A pentagon in the magnetic field B = 1.2

The vertices are (0, 0), (6, 0), (7, 1), (6, 3) and (0, 2). Bound the lowest eigenvalue λ₁ of the continuum (−i∇ − A)², with curl A = B and hard walls.

Bounds, including that on |A|, are rounded outwards (lower ones down, upper ones up). Percentages come from the printed bounds.

The flux is 1.2×16.5/2π = 3.15 quanta. Take A = B(−0.8y + 1.2, 0.2x − 0.6).

corner | A/B | squared
(0, 0) | (1.2, −0.6) | 1.8
(6, 0) | (1.2, 0.6) | 1.8
(7, 1) | (0.4, 0.8) | 0.8
(6, 3) | (−1.2, 0.6) | 1.8
(0, 2) | (−0.4, −0.6) | 0.52

So |A| ≤ 1.35B, and by the triangle inequality no √λₙ moves faster than 1.35 per unit of B. If the bound so carried for level n exceeds Ritz value n − 1, Lehmann–Goerisch restores tight lower bounds below n. Each step thus spends at least one level. At B = 0, where Lehmann–Goerisch starts the chain from Liu's bound on a higher level, 1.7149 ≤ λ₁ ≤ 1.7150. Each row carries one bound to the next field, checks it against the Ritz value below it, and encloses λ₁ there.

at the old B | new B | carried bound | Ritz | λ₁
λ₁₈ ≥ 17.68 | 0.06 | (√17.68 − 0.081)² ≥ 17.00 | λ₁₇ ≤ 16.77 | 1.715 to 1.716
λ₁₇ ≥ 16.64 | 0.12 | (√16.64 − 0.081)² ≥ 15.98 | λ₁₆ ≤ 15.79 | 1.717 to 1.718
λ₁₆ ≥ 15.66 | 0.18 | (√15.66 − 0.081)² ≥ 15.02 | λ₁₅ ≤ 14.84 | 1.720 to 1.721
λ₁₄ ≥ 14.48 | 0.34 | (√14.48 − 0.216)² ≥ 12.88 | λ₁₃ ≤ 12.77 | 1.736 to 1.737
λ₁₃ ≥ 12.69 | 0.36 | (√12.69 − 0.027)² ≥ 12.49 | λ₁₂ ≤ 12.40 | 1.738 to 1.739
λ₁₂ ≥ 12.32 | 0.39 | (√12.32 − 0.0405)² ≥ 12.03 | λ₁₁ ≤ 11.92 | 1.742 to 1.743
λ₁₁ ≥ 11.86 | 0.52 | (√11.86 − 0.1755)² ≥ 10.68 | λ₁₀ ≤ 10.57 | 1.764 to 1.765
λ₁₀ ≥ 10.54 | 0.65 | (√10.54 − 0.1755)² ≥ 9.431 | λ₉ ≤ 9.322 | 1.792 to 1.793
λ₉ ≥ 9.305 | 0.71 | (√9.305 − 0.081)² ≥ 8.817 | λ₈ ≤ 8.782 | 1.807 to 1.808
λ₈ ≥ 8.737 | 0.83 | (√8.737 − 0.162)² ≥ 7.805 | λ₇ ≤ 7.695 | 1.840 to 1.841
λ₇ ≥ 7.686 | 0.96 | (√7.686 − 0.1755)² ≥ 6.743 | λ₆ ≤ 6.700 | 1.882 to 1.883
λ₆ ≥ 6.686 | 1.01 | (√6.686 − 0.0675)² ≥ 6.341 | λ₅ ≤ 6.314 | 1.900 to 1.901
λ₅ ≥ 6.279 | 1.2 | (√6.279 − 0.2565)² ≥ 5.059 | λ₄ ≤ 4.816 | 1.97459 to 1.97462

After 13 steps with 611 quintic functions (2.5 s), 1.97459 ≤ λ₁ ≤ 1.97462, a width of 0.012% of the magnetic shift, which is about 1.97462 − 1.7149 = 0.25972. Also 2.632 ≤ λ₂ ≤ 2.633 and 3.560 ≤ λ₃ ≤ 3.562. The Landau bound λ₁ ≥ B reaches 61% of λ₁, and the diamagnetic bound, which is the field-free 1.7149, reaches 87%. Uncertified, the field-free state has the position covariance C ≈ [1.16, 0.072; 0.072, 0.234], so its shift B² det C/tr C ≈ 0.275 in the best linear gauge is 1.06 times the true one.